Bounds on the spin states of a ligand-bridged ring of ions of spin 1, 1/2 and 1/2, with an extra electron

The cluster has seven orbitals and 11 electrons, with model parameters in eV:
- ion A: orbitals d₁ and d₂ at ε = −2.8; U = 4, J = 0.6
- ligands L, M and P: orbital p at ε = 0; no interaction
- ions B and C: orbital d₁ at ε = 0; U = 4
Each atom has Σ εᵢnᵢ + U Σ nᵢ↑nᵢ↓, plus Kanamori's (U − 5J/2)nᵢnⱼ − 2J Sᵢ·Sⱼ + J(c†ᵢ↑c†ᵢ↓cⱼ↓cⱼ↑ + h.c.) for each pair of its orbitals. The hopping −t Σσ (c†ᵢσ cⱼσ + h.c.) has t = 1.5 for A(d₁)–L(p), B(d₁)–L(p), B(d₁)–M(p), C(d₁)–M(p), C(d₁)–P(p) and A(d₁)–P(p).

E(S) is this finite model's lowest energy with total spin S, measured from 0.6 eV, the rounded minimum without hopping. Which spin is lowest, and how much of the Hilbert space does a proof need?

Bounds are rounded outwards (lower ones down, upper ones up, after a tiny safety margin that can shift even round values). Unless stated otherwise, differences and percentages come from the printed numbers.

Write n(s) for an atom with n electrons and spin s. The atomic multiplets used below are
- A: 2(0) at −2.2 and −1; 3(1/2) at 0.6; 4(0) at 6.8
- L, M and P: 0 for any filling
- B and C: 0(0) at 0; 1(1/2) at 0; 2(0) at 4

Sort the states of spin S into classes by the multiplet on each atom, merging classes that differ by a symmetry of the bond pattern. If a state's parts have lengths xₖ, then ⟨H⟩ ≥ Σ fₖxₖ² − 2Σ τₖₗxₖxₗ, where fₖ is class k's atomic energy and τₖₗ, for l < k, is the norm of the hopping between two classes. So this comparison matrix's lowest eigenvalue bounds E(S) from below. H also conserves the parity of the electron count in each of {A(d₁), L(p), B(d₁), M(p), C(d₁), P(p)} and A(d₂), so each parity sector can have its own matrix, and E(S) is at least the least of their bounds. Numerically a lowest state lies in (odd, even) for S = 1/2 and 3/2. There the matrix has 32 classes for S = 1/2 and 12 classes for S = 3/2, of which the table lists the main ones.

class | A L B M C P | f | τ to earlier rows, S = 1/2 | τ to earlier rows, S = 3/2 | x² at the bound, S = 1/2 | true weight
1 | 3(1/2) 2(0) 1(1/2) 2(0) 1(1/2) 2(0) | 0 | – | – | 0.331 | 0.451
2 | 2(0) 2(0) 2(0) 2(0) 1(1/2) 2(0) | 1.2 | – | no such state | 0.083 | 0.055
3 | 2(0) 2(0) 2(0) 2(0) 1(1/2) 2(0) | 2.4 | – | no such state | 0.045 | 0.027
4 | 3(1/2) 2(0) 1(1/2) 2(0) 2(0) 1(1/2) | 4 | 2.12 to 1, 1.50 to 2, 1.50 to 3 | 2.12 to 1 | 0.149 | 0.122
5 | 3(1/2) 2(0) 2(0) 1(1/2) 1(1/2) 2(0) | 4 | 2.12 to 1 | 2.12 to 1 | 0.106 | 0.142
6 | 3(1/2) 2(0) 2(0) 2(0) 0(0) 2(0) | 4 | 2.12 to 5 | no such state | 0.034 | 0.031
7 | 3(1/2) 2(0) 2(0) 2(0) 1(1/2) 1(1/2) | 4 | 1.50 to 2, 1.50 to 3, 2.12 to 6 | – | 0.061 | 0.035
8 | 2(0) 2(0) 2(0) 1(1/2) 2(0) 2(0) | 5.2 | 2.12 to 2 | no such state | 0.013 | 0.010
9 | 4(0) 2(0) 1(1/2) 2(0) 1(1/2) 1(1/2) | 6.2 | 2.12 to 1 | 2.12 to 1 | 0.044 | 0.042
10 | 3(1/2) 1(1/2) 2(0) 2(0) 2(0) 1(1/2) | 8 | 2.12 to 4 | 2.12 to 4 | 0.011 | 0.006
11 | 3(1/2) 2(0) 2(0) 0(0) 2(0) 2(0) | 8 | 3.00 to 5 | no such state | 0.008 | 0.012
12 | 3(1/2) 2(0) 2(0) 1(1/2) 2(0) 1(1/2) | 8 | 1.50 to 4, 1.50 to 5, 1.50 to 7, 2.12 to 8 | 1.50 to 4, 1.50 to 5, 1.50 to 7 | 0.032 | 0.025
13 | 4(0) 1(1/2) 2(0) 2(0) 1(1/2) 1(1/2) | 10.2 | 1.50 to 4, 1.50 to 7, 1.50 to 9 | 1.50 to 4, 1.50 to 7, 1.50 to 9 | 0.013 | 0.006
14 | 4(0) 2(0) 1(1/2) 2(0) 2(0) 0(0) | 10.2 | 2.12 to 4, 2.12 to 9 | no such state | 0.011 | 0.004
the rest | … | … | … | … | 0.059 | 0.032

With their entries unrounded, the whole matrices' lowest eigenvalues are at least −3.398 and −2.374. Next, keep all states below a cut in f. Alone they give an upper bound. Keeping their coupling to the rest, whose own block is replaced by floors from its comparison matrix, gives a lower bound. For S = 1/2 the cuts keep 6, 12, 51 and 80 of 112 states. The last row is a verified diagonalization, and the others took 0.3 s in all.

method | E(1/2) | E(3/2)
classes by charge alone | ≥ −3.873 | ≥ −2.854
classes by multiplet | ≥ −3.980 | ≥ −2.854
classes by multiplet and parity | ≥ −3.398 | ≥ −2.558
cut at 1 eV | [−3.398, 0.001] | [−2.558, 0.001]
cut at 3 eV | [−3.398, 0.001] | [−2.558, 0.001]
cut at 6 eV | [−3.398, −2.280] | [−2.379, −1.905]
cut at 10 eV | [−2.914, −2.788] | [−2.375, −2.176]
all states | [−2.8727, −2.8726] | [−2.3738, −2.3737]

For S = 1/2 the multiplet bound in the sector shown misses the last row's upper end by 0.5254 eV, or 18% of |E(1/2)|, which measures the gain from hopping. Making the true state's couplings between classes all negative accounts for 3% of the unrounded slack; that part is interference around loops of classes. Finer classes needn't help: for S = 1/2, splitting the charge classes by multiplet lowers the bound. The ground state is a doublet, and the quartet is 498.8 to 499.0 meV higher. Given its upper bound, the rows down to classes by charge alone already exclude the other spin shown.

With every hopping scaled, the bound by multiplet and parity and a numerical eigenvector give these brackets.

factor | E(1/2) | E(3/2) | width/|E(1/2)|
0.25 | [−0.215, −0.202] | [−0.206, −0.182] | 6.4%
0.5 | [−0.875, −0.784] | [−0.770, −0.689] | 12%
1.5 | [−6.961, −5.861] | [−4.761, −4.574] | 19%
2 | [−10.858, −9.182] | [−7.136, −7.051] | 18%